Testing a 2-RDM bound against second-order perturbation theory: 6 electrons in 6 orbitals of silirane with its C2–H7 bond stretched to 2.20 Å

Silirane (C₂H₆Si, SMILES C1C[SiH2]1, with its heavy atoms numbered from the left), with its C2–H7 bond stretched from 1.08 to 2.20 Å. Bond lengths in Å: C1–C2 1.54; C2–Si 1.88. We keep 6 electrons in 6 localized RHF/cc-pVDZ orbitals, and freeze the other 26. Filled in the mean field: 1 = σ(C1–C2), 2 = σ(C2–H7), 3 = σ(C2–Si). Empty: 4 = σ*(C2–Si), 5 = σ*(C2–H7), 6 = σ*(C1–C2).

H = Σ h_pq E_pq + ½ Σ (pq|rs)(E_pq E_rs − δ_qr E_ps), where E_pq = a_p†a_q + b_p†b_q, and a and b annihilate up and down electrons. Our bounds are for this finite model, defined by these rounded integrals, with h_pq = h_qp, (pq|rs) = (qp|rs) = (rs|pq) and all others zero. Repulsion integrals under 15 were replaced by their mean field. All energies are in millihartree.
h11 = −2813, h22 = −1947, h33 = −2512, h44 = −1679, h55 = −2022, h66 = −1887, h12 = −28, h13 = −215, h14 = −64, h15 = −33, h16 = 250, h23 = −48, h24 = −17, h25 = −403, h26 = 42, h34 = −366, h35 = −31, h36 = 58, h45 = −5, h46 = −3, h56 = 13
(11|11) = 680, (11|22) = 298, (11|33) = 406, (11|44) = 351, (11|55) = 381, (11|66) = 614, (22|22) = 421, (22|33) = 301, (22|44) = 252, (22|55) = 426, (22|66) = 294, (33|33) = 580, (33|44) = 450, (33|55) = 375, (33|66) = 402, (44|44) = 409, (44|55) = 311, (44|66) = 348, (55|55) = 489, (55|66) = 381, (66|66) = 608
(13|13) = 20, (15|15) = 20, (16|16) = 147, (23|23) = 18, (25|25) = 152, (34|34) = 103, (35|35) = 23, (36|36) = 19, (45|45) = 15, (56|56) = 23
(11|13) = 16, (11|14) = 27, (11|25) = 119, (11|26) = −29, (11|34) = 84, (11|36) = −29, (11|45) = −24, (22|12) = 16, (22|15) = 16, (22|16) = −52, (22|23) = 25, (22|24) = −16, (22|25) = −30, (22|34) = 56, (22|35) = 16, (33|13) = 33, (33|14) = 18, (33|16) = −80, (33|24) = 16, (33|25) = 115, (33|34) = 85, (33|56) = 26, (44|13) = 23, (44|16) = −57, (44|24) = 16, (44|25) = 89, (44|34) = 38, (44|56) = 18, (55|16) = −85, (55|23) = 22, (55|25) = 31, (55|34) = 95, (66|14) = 22, (66|25) = 118, (66|26) = −25, (66|34) = 91, (66|36) = −22, (66|45) = −21
(12|15) = 15, (12|16) = −16, (13|36) = −15, (15|56) = −18, (16|25) = −41, (16|34) = −49, (23|35) = 19, (25|34) = 45, (35|45) = 15

To see why a bound on the energy E of the lowest singlet is loose, we weaken the correlation. Let F = Σ ε_p n_p, where ε is the diagonal of the Fock matrix, and replace H by F + λ(H − F). Does the bound get the energy right to second order in λ, and which conditions make it do so? The variational 2-RDM (two-electron reduced density matrix) lower bound, or bootstrap, is a semidefinite program. Its unknowns are the one- and two-body moments (expectation values), and it minimizes ⟨H⟩ under conditions that the true state meets. The moments that it finds, the minimizer, need not be those of any state. They can be taken real, and averaged over spin rotations. We start with the sum rules ⟨N⟩ = 6, ⟨E_pq N⟩ = 6⟨E_pq⟩ and ⟨S²⟩ = 0, and with ⟨O†O⟩ ≥ 0 for every O that removes two electrons (the P condition), adds two (Q) or moves one (G). At each step we try further conditions, shortlist them by their results, and from that list keep the cheapest that gains at least half as much as the best, as λ → 0 when we aim at weak coupling and otherwise at λ = 1.

For orbital 1, say, α1 = a1†a1, β1 = b1†b1, α1′ = 1 − α1, n1 = E11, m1 = 2 − n1, S1 is its spin, and z1, s1 and d1 project on zero, single and double occupation. A configuration lists the number of electrons in each orbital. The upper bound comes from a trial state, here the lowest singlet eigenvector, at −8997.059. Its main configurations, with their weights rounded down, are 222000 89.5%, 202020 7.5%, 220200 0.64%, 022002 0.59%, 212010 0.41%, 211110 0.29%. Numbers are computed in floating point unless they are called proved. Proved bounds are rounded outwards. Unproved energies and gains can be off by 1 in their last digit, as we round them so that they add up. Working uses the printed numbers, an expectation value given without working uses the unrounded moments, and a 0 may be a small number rounded.

The ε_p = h_pp + Σ_i [2(pp|ii) − (pi|pi)], summed over filled i, are −745, −346, −556, 324, 147 and 567. The mean-field determinant has ⟨H⟩ = −8919.
Second-order perturbation theory lowers the energy by λ² times the sum over excitations of a squared matrix element divided by the rise in F. That is 152²/986 ≈ 23.43 for 22→55, 147²/2624 ≈ 8.24 for 11→66, 103²/1760 ≈ 6.03 for 33→44, 4·45²/1373 ≈ 5.90 for 23→45, 4·49²/2192 ≈ 4.38 for 13→46, 4·41²/1805 ≈ 3.73 for 12→56, 23²/1406 ≈ 0.38 for 33→55, 20²/1784 ≈ 0.22 for 11→55 and 0.18 for the rest, which add up to 52.49.

At λ = 1, ½ and ¼, the lowest singlet's energy less the determinant's, divided by λ², is −78.059, −61.301 and −56.303. The gaps that P, Q and G leave, divided by λ², are 3.692, 1.414 and 0.900. Their limit as λ → 0 comes from another semidefinite program, for the first- and second-order changes in the moments, and is 0.637. It isn't zero, so P, Q and G get even the second-order energy wrong.

Step 1. We aim at weak coupling, and look at λ = ¼, with the lowest eigenvector there as the trial state. We show a few of the moments, rounded, in units of 10⁻⁵. We mostly pick ones that differ a lot from the trial state's, or that a test below depends on.
moment | meaning | trial state | minimizer
d4 | σ*(C2–Si) doubly occupied | 24 | 25
d5 | σ*(C2–H7) doubly occupied | 190 | 196
n5 | electrons in σ*(C2–H7) | 419 | 421
m3n4 | holes in σ(C2–Si) times electrons in σ*(C2–Si) | 137 | 151
n4n5 | electrons in σ*(C2–Si) times electrons in σ*(C2–H7) | 27 | 94
S2·S4 | spin correlation of σ(C2–H7) and σ*(C2–Si) | 0 | −19
E53² | a pair from σ(C2–Si) to σ*(C2–H7) | −834 | −1370
Against the trial state, the minimizer changes the terms of H that move no electrons by +0.063. Among the others, it saves most on moving a pair from σ(C2–Si) to σ*(C2–H7) (−0.031), then a pair from σ(C1–C2) to σ*(C2–H7) (−0.025), then a pair from σ(C2–Si) to σ*(C1–C2) (−0.022).
With K = n4 + n5 + n6 electrons excited, ⟨K(K − 1)⟩/⟨K⟩ would be 1 for double excitations alone. It is 1.00 in the trial state and 1.43 in the minimizer, whose excitations come in larger bunches.

To leading order, a double excitation's probability is the square of its amplitude, the moment that moves two electrons from given filled to given empty spin orbitals. So the sum of those squares, divided by half the number of excited electrons, should be at most 1 to that order. It is 0.997 in the trial state and 1.020 in the minimizer, which gets more amplitude than it pays for in excited electrons.

To find the numbered tests, we scan thousands of simple inequalities at the minimizer, and pick a few that it breaks, favouring short ones with a large estimated gain.

(1) An odd number of electrons in σ(C2–H7) leaves a net spin. With Y = m2 − 1 and T = S2 + 2 S5, Y + 2Tz is odd, so its square is at least 1, and averaging over rotations gives 3Y² + 4T² ≥ 3.
⟨Y²⟩ = ⟨1 − m2 + 2 z2⟩ = 100000 − 420 + 2(188) = 99956
⟨T²⟩ = ⟨¾ s2 + 3 s5 + 4 S2·S5⟩ = ¾(43) + 3(29) + 4(−26) = 15.25
⟨3Y² + 4T² − 3⟩ = 3(99956) + 4(15.25) − 300000 = −71, which is impossible. The trial state gives 2.

Erdahl's T1 condition is ⟨O†O + OO†⟩ ≥ 0 for any sum O of products of three annihilators. The three-body terms cancel.
(2) This tests a diagonal element of T1 on σ(C2–Si) and σ*(C2–Si), with u = a3a4b4, writing (u,v) for ⟨u†v + vu†⟩.
(u,u) = ⟨α3α4β4 + α3′α4′β4′⟩ = ⟨½ m3 + d4 − ½ m3n4⟩ = ½(95) + 25 − ½(151) = −3, which is impossible. The trial state gives 2.3.

T2 is like T1, but for products of a creator followed by two annihilators. T2′ extends T2 by letting each of its two squares add its own single annihilators, on any of the same orbitals, to O. Braces limit O to some orbitals. Three sets in braces give the orbitals for each of O's three factors. Doublet or quartet limits O to that spin. We can ask that a few orbitals have a positive reduced density matrix, with only the electron numbers and spins that the other orbitals can complete. Its higher moments are new unknowns, shared with any other condition on those orbitals.
A condition's cost is its number of Lagrange multipliers: one for an equation or inequality, and r(r + 1)/2 for each spin block with r rows, which makes 2034 for P, Q and G.
Several candidates are chosen in advance, with each factor on all the filled or all the empty orbitals. They include two blocks of T2′ that we already expect, together, to get the second order right. To search for good orbitals for another condition, we estimate the gains of many choices at the λ that we look at, solve with up to three of the most promising, and list the best at that λ. Other candidates may just take the orbitals of a numbered test. In all we solve with 21 conditions, and list 13.
condition | cost | gap/λ² at 1 | at ½ | at ¼ | as λ → 0
(1) alone | 1 | 3.692 | 1.345 | 0.758 | 0.445
T1 on {3,4} | 3 | 3.692 | 1.329 | 0.761 | 0.487
density matrix of {2,3,4} | 105 | 3.356 | 1.020 | 0.509 | 0.276
quartet T1 | 210 | 3.405 | 1.358 | 0.879 | 0.635
T1 on {1,2,3}{1,2,3}{4,5,6} | 423 | 3.084 | 0.901 | 0.385 | 0.148
T2 on {4,5,6}†{1,2,3}{1,2,3} | 423 | 3.692 | 1.414 | 0.900 | 0.637
T2′ on {2,3,4,5,6}†{2,5}{2,5} | 480 | 3.010 | 1.038 | 0.610 | 0.399
T2 on {3,4}†{2,3,5}{2,3,4,5} | 543 | 2.881 | 0.962 | 0.518 | 0.305
T2′ on {2,3,4} | 606 | 3.535 | 1.097 | 0.536 | 0.282
T2′ on {1,2,3}†{4,5,6}{4,5,6} | 825 | 3.531 | 0.962 | 0.323 | 0.053
T2′ on {4,5,6}†{1,2,3}{1,2,3} | 825 | 3.508 | 1.115 | 0.480 | 0.093
T2′ on {1,2,3}†{4,5,6}{4,5,6} plus T2′ on {4,5,6}†{1,2,3}{1,2,3} | 1650 | 3.362 | 0.894 | 0.273 | 0.000
T2 on {4,5,6}†{1,2,3}{4,5,6} | 1863 | 3.401 | 1.105 | 0.500 | 0.291
The cheapest that gets the second order right, to these digits, is T2′ on {1,2,3}†{4,5,6}{4,5,6} plus T2′ on {4,5,6}†{1,2,3}{1,2,3}. We keep the density matrix of {2,3,4}.

Step 2. We aim at weak coupling, and look at λ = ¼, with the lowest eigenvector there as the trial state. The unit is now 10⁻⁶.
moment | meaning | trial state | minimizer
z1 | σ(C1–C2) empty | 235 | 260
m1m2 | holes in σ(C1–C2) times holes in σ(C2–H7) | 125 | 560
n4n5 | electrons in σ*(C2–Si) times electrons in σ*(C2–H7) | 269 | 786
S2·S6 | spin correlation of σ(C2–H7) and σ*(C1–C2) | 0 | −92
E51² | a pair from σ(C1–C2) to σ*(C2–H7) | −5734 | −11251
⟨K(K − 1)⟩/⟨K⟩ is 1.40, against 1.00 in the trial state.

The ratio of squared amplitudes to excited pairs is now 1.005.

(3) The spin of σ*(C1–C2) can couple to σ(C1–C2) only while that holds one electron, and S1·S6 is −¾ in a singlet and ¼ in a triplet. So S1·S6 ≥ −¾ s1.
⟨¾ s1 + S1·S6⟩ = ¾(213) + (−171) = −11.25, which is impossible. The trial state gives 0.9.

(4) This tests the amplitude for moving a pair from σ(C1–C2) to σ(C2–H7) with the T2 operators u = a2†a1a6 and v = b1†b2a6.
(u,u) = ⟨α1α2′α6 + α1′α2α6′⟩ = ⟨½ m1 − ¼ m1m2 − ¼ m1n6 + ¼ m2n6 − ⅓ S1·S2 + ⅓ S1·S6 − ⅓ S2·S6⟩ = ½(734) − ¼(560) − ¼(1236) + ¼(533) − ⅓(72) + ⅓(−171) − ⅓(−92) ≈ 0.9
(v,v) = ⟨β1′β2α6 + β1β2′α6′⟩ = ⟨½ m2 − ¼ m1m2 + ¼ m1n6 − ¼ m2n6 − ⅓ S1·S2 + ⅓ S1·S6 − ⅓ S2·S6⟩ = ½(4172) − ¼(560) + ¼(1236) − ¼(533) − ⅓(72) + ⅓(−171) − ⅓(−92) ≈ 2071
(u,v) = ⟨a2†b2†b1a1⟩ = ⟨½ E21²⟩ = ½(468) = 234
For O = 13u − v, (O,O) = 169(0.9) + 2071 − 26(234) ≈ −3861, which is impossible. The trial state gives 584.

We solve with 17 conditions, and list 10.
condition | cost | gap/λ² at 1 | at ½ | at ¼ | as λ → 0
(3) alone | 1 | 3.356 | 1.016 | 0.483 | 0.240
(4) for every choice of orbitals | 120 | 3.356 | 0.960 | 0.392 | 0.171
T1 on {1,2,3}{4,5,6}{4,5,6} | 423 | 2.989 | 0.879 | 0.394 | 0.162
T2 on {1,2,6} | 423 | 3.186 | 0.835 | 0.341 | 0.181
T2′ on {1,2,6}†{1,2}{1,2,6} | 510 | 3.184 | 0.815 | 0.307 | 0.101
T2′ on {1,2,3}†{4,5,6}{4,5,6} | 825 | 3.195 | 0.821 | 0.290 | 0.053
T1 on {1,2,3,5,6} | 875 | 2.155 | 0.489 | 0.164 | 0.028
T1 on {2,5,6}{1,2,3,5}{2,4,5,6} | 1217 | 1.635 | 0.477 | 0.192 | 0.081
T2′ on {1,2,3}†{4,5,6}{4,5,6} plus T2′ on {4,5,6}†{1,2,3}{1,2,3} | 1650 | 3.030 | 0.758 | 0.245 | 0.000
T2 on {4,5,6}†{1,2,3}{4,5,6} | 1863 | 3.081 | 0.923 | 0.412 | 0.196
The cheapest that gets the second order right, to these digits, is T2′ on {1,2,3}†{4,5,6}{4,5,6} plus T2′ on {4,5,6}†{1,2,3}{1,2,3}. We keep T2′ on {1,2,6}†{1,2}{1,2,6}.

Step 3. We aim at full strength, and look at λ = 1. The unit is now 10⁻⁴.
moment | meaning | trial state | minimizer
z2 | σ(C2–H7) empty | 794 | 820
m2m3 | holes in σ(C2–H7) times holes in σ(C2–Si) | 79 | 238
m3n5 | holes in σ(C2–Si) times electrons in σ*(C2–H7) | 90 | 255
E52E43 | electrons from σ(C2–H7) to σ*(C2–H7) and from σ(C2–Si) to σ*(C2–Si) | −1042 | −1253
E53E32 | electrons from σ(C2–Si) to σ*(C2–H7) and from σ(C2–H7) to σ(C2–Si) | 4 | −60
Against the trial state, the minimizer changes the terms of H that move no electrons by +6.14. Among the others, it saves most on moving two electrons from σ(C2–H7) and σ(C2–Si) to σ*(C2–Si) and σ*(C2–H7) (−1.90), then an electron from σ(C1–C2) to σ(C2–Si) (−1.09), then a pair from σ(C2–Si) to σ*(C2–Si) (−1.04).
⟨K(K − 1)⟩/⟨K⟩ is 1.32, against 1.05 in the trial state.

(5) This tests the amplitude for moving an electron from σ(C2–H7) to σ*(C2–H7) with the T2 operators u = b2†a2a5, v = b1†a1a2 and w = b3†a2a3.
(u,u) = ⟨α2β2′α5 + α2′β2α5′⟩ = ⟨½ m2 − z2 + ⅔ S2·S5⟩ = ½(1721) − 820 + ⅔(−49) ≈ 7.8
(v,v) = ⟨α1β1′α2 + α1′β1α2′⟩ = ⟨½ m1 − z1 + ⅔ S1·S2⟩ = ½(211) − 80 + ⅔(−5) ≈ 22.2
(w,w) = ⟨α2α3β3′ + α2′α3′β3⟩ = ⟨½ m3 − z3 + ⅔ S2·S3⟩ = ½(281) − 98 + ⅔(−8) ≈ 37
(u,v) = ⟨a5†b1†b2a1⟩ = ⟨−⅙ E52m1 + ⅓ E51E12⟩ = −⅙(3) + ⅓(−48) = −16.5
(u,w) = ⟨−a5†b3†b2a3⟩ = ⟨⅙ E52m3 − ⅓ E53E32⟩ = ⅙(24) − ⅓(−60) = 24
(v,w) = ⟨a1†b3†b1a3⟩ = ⟨−⅔ S1·S3⟩ = −⅔(−5) ≈ 3.3
For O = 2u + v − w, (O,O) = 4(7.8) + 22.2 + 37 + 4(−16.5) − 4(24) − 2(3.3) ≈ −78, which is impossible. The trial state gives 59.

We solve with 11 conditions, and list 7.
condition | cost | gap/λ² at 1 | at ½ | at ¼ | as λ → 0
(5) with any coefficients | 6 | 3.087 | 0.808 | 0.304 | 0.101
T1 on {1,2,3}{1,2,3}{4,5,6} | 423 | 2.700 | 0.666 | 0.240 | 0.075
T2 on {2,3,5} | 423 | 3.030 | 0.785 | 0.299 | 0.094
T2′ on {4,5,6}†{1,2,3}{1,2,3} | 825 | 3.062 | 0.765 | 0.266 | 0.029
quartet T2 on {1,2,3,4,5} | 1275 | 1.907 | 0.497 | 0.207 | 0.090
density matrices of {1,2,5,6} and {2,3,4,5} | 1720 | 1.505 | 0.286 | 0.061 | 0.000
T2 on {1,2,3}†{1,2,3}{4,5,6} | 1863 | 2.856 | 0.717 | 0.270 | 0.101
The cheapest that gets the second order right, to these digits, is the density matrices of {1,2,5,6} and {2,3,4,5}. We keep quartet T2 on {1,2,3,4,5}.

Step 4. We aim at full strength, and look at λ = 1. The unit is now 10⁻⁵.
moment | meaning | trial state | minimizer
m2n6 | holes in σ(C2–H7) times electrons in σ*(C1–C2) | 589 | 1606
m3n4 | holes in σ(C2–Si) times electrons in σ*(C2–Si) | 3627 | 3984
n5n6 | electrons in σ*(C2–H7) times electrons in σ*(C1–C2) | 508 | 1420
E65m3 | an electron from σ*(C2–H7) to σ*(C1–C2), times holes in σ(C2–Si) | −42 | 200
E61E52 | electrons from σ(C1–C2) to σ*(C1–C2) and from σ(C2–H7) to σ*(C2–H7) | 6403 | 7488
Against the trial state, the minimizer changes the terms of H that move no electrons by +4.04. Among the others, it saves most on moving two electrons from σ(C1–C2) and σ(C2–H7) to σ*(C2–H7) and σ*(C1–C2) (−0.89), then an electron from σ*(C2–H7) to σ*(C1–C2) (−0.72), then a pair from σ(C2–H7) to σ*(C2–H7) (−0.72).

(6) This tests the amplitude for moving an electron from σ*(C2–H7) to σ*(C1–C2) with the T2 operators u = b6†a3a4, v = b5†a3a4 and w = b6†a3a5.
(u,u) = ⟨α3α4β6′ + α3′α4′β6⟩ = ⟨½ n4 − ¼ m3n4 + ¼ m3n6 − ¼ n4n6 + ⅓ S3·S4 + ⅓ S3·S6 + ⅓ S4·S6⟩ = 82
(v,v) = ⟨α3α4β5′ + α3′α4′β5⟩ = ⟨½ n4 − ¼ m3n4 + ¼ m3n5 − ¼ n4n5 + ⅓ S3·S4 + ⅓ S3·S5 + ⅓ S4·S5⟩ = 74
(w,w) = ⟨α3α5β6′ + α3′α5′β6⟩ = ⟨½ n5 − ¼ m3n5 + ¼ m3n6 − ¼ n5n6 + ⅓ S3·S5 + ⅓ S3·S6 + ⅓ S5·S6⟩ = 8102
(u,v) = ⟨b6†b5α3′ − b6†b5α4⟩ = ⟨⅓ E65m3 − ⅓ E65n4 − ⅙ E63E35 − ⅙ E45E64⟩ = 97
(u,w) = ⟨a5†a4 − a5†a4α3′ − a5†a4β6⟩ = ⟨½ E54 − ⅙ E54m3 − ⅓ E54n6 − ⅙ E53E34 − ⅙ E64E56⟩ = 661
(v,w) = ⟨−a4†b6†b5a5⟩ = ⟨−½ E45E65⟩ = 157
For O = 14u − 11v − w, (O,O) = 196(82) + 121(74) + 8102 − 308(97) − 28(661) + 22(157) = −11802, which is impossible. The trial state gives 17680.

We solve with 8 conditions, and list 6.
condition | cost | gap/λ² at 1 | at ½ | at ¼ | as λ → 0
T1 on {1,2,3}{4,5,6}{4,5,6} | 423 | 1.755 | 0.477 | 0.189 | 0.078
T2′ on {4,5,6}†{1,2,3}{1,2,3} | 825 | 1.828 | 0.438 | 0.156 | 0.029
T2 on {4,5,6}†{1,2,3}{4,5,6} | 1863 | 1.792 | 0.480 | 0.200 | 0.090
T2 on {3,4,5,6} | 2380 | 1.844 | 0.489 | 0.204 | 0.090
all of T1 | 2695 | 0.785 | 0.213 | 0.054 | 0.001
T2′ on {1,2,5,6} | 2928 | 1.526 | 0.345 | 0.105 | 0.017
We keep all of T1.

At λ = 1 the gap is now 0.785, and the error in the second-order energy has gone from 0.637 to 0.001. Leaving out each addition in turn would lose 0.000, 0.000, 0.010 and 1.122 at λ = 1. For comparison, P, Q and G would leave 0.795 with all of T1 at a cost of 2695, or 0.088 with all of T2′ at a cost of 30201.

For the conditions that we kept, the Lagrange multipliers write H as a constant plus terms with nonnegative expectation values (a sum-of-squares certificate, too long to print). Rounding them and the trial state, checking in exact arithmetic and rounding the result outwards proves −8997.845 ≤ E ≤ −8997.059.
Evaluating the certificate in the trial state shows where the remaining gap is, rounded so as to add up: 0.032 in P, 0.080 in Q, 0.419 in G, 0.020 in quartet T2 on {1,2,3,4,5} and 0.234 in all of T1. The other conditions have under 0.001 each.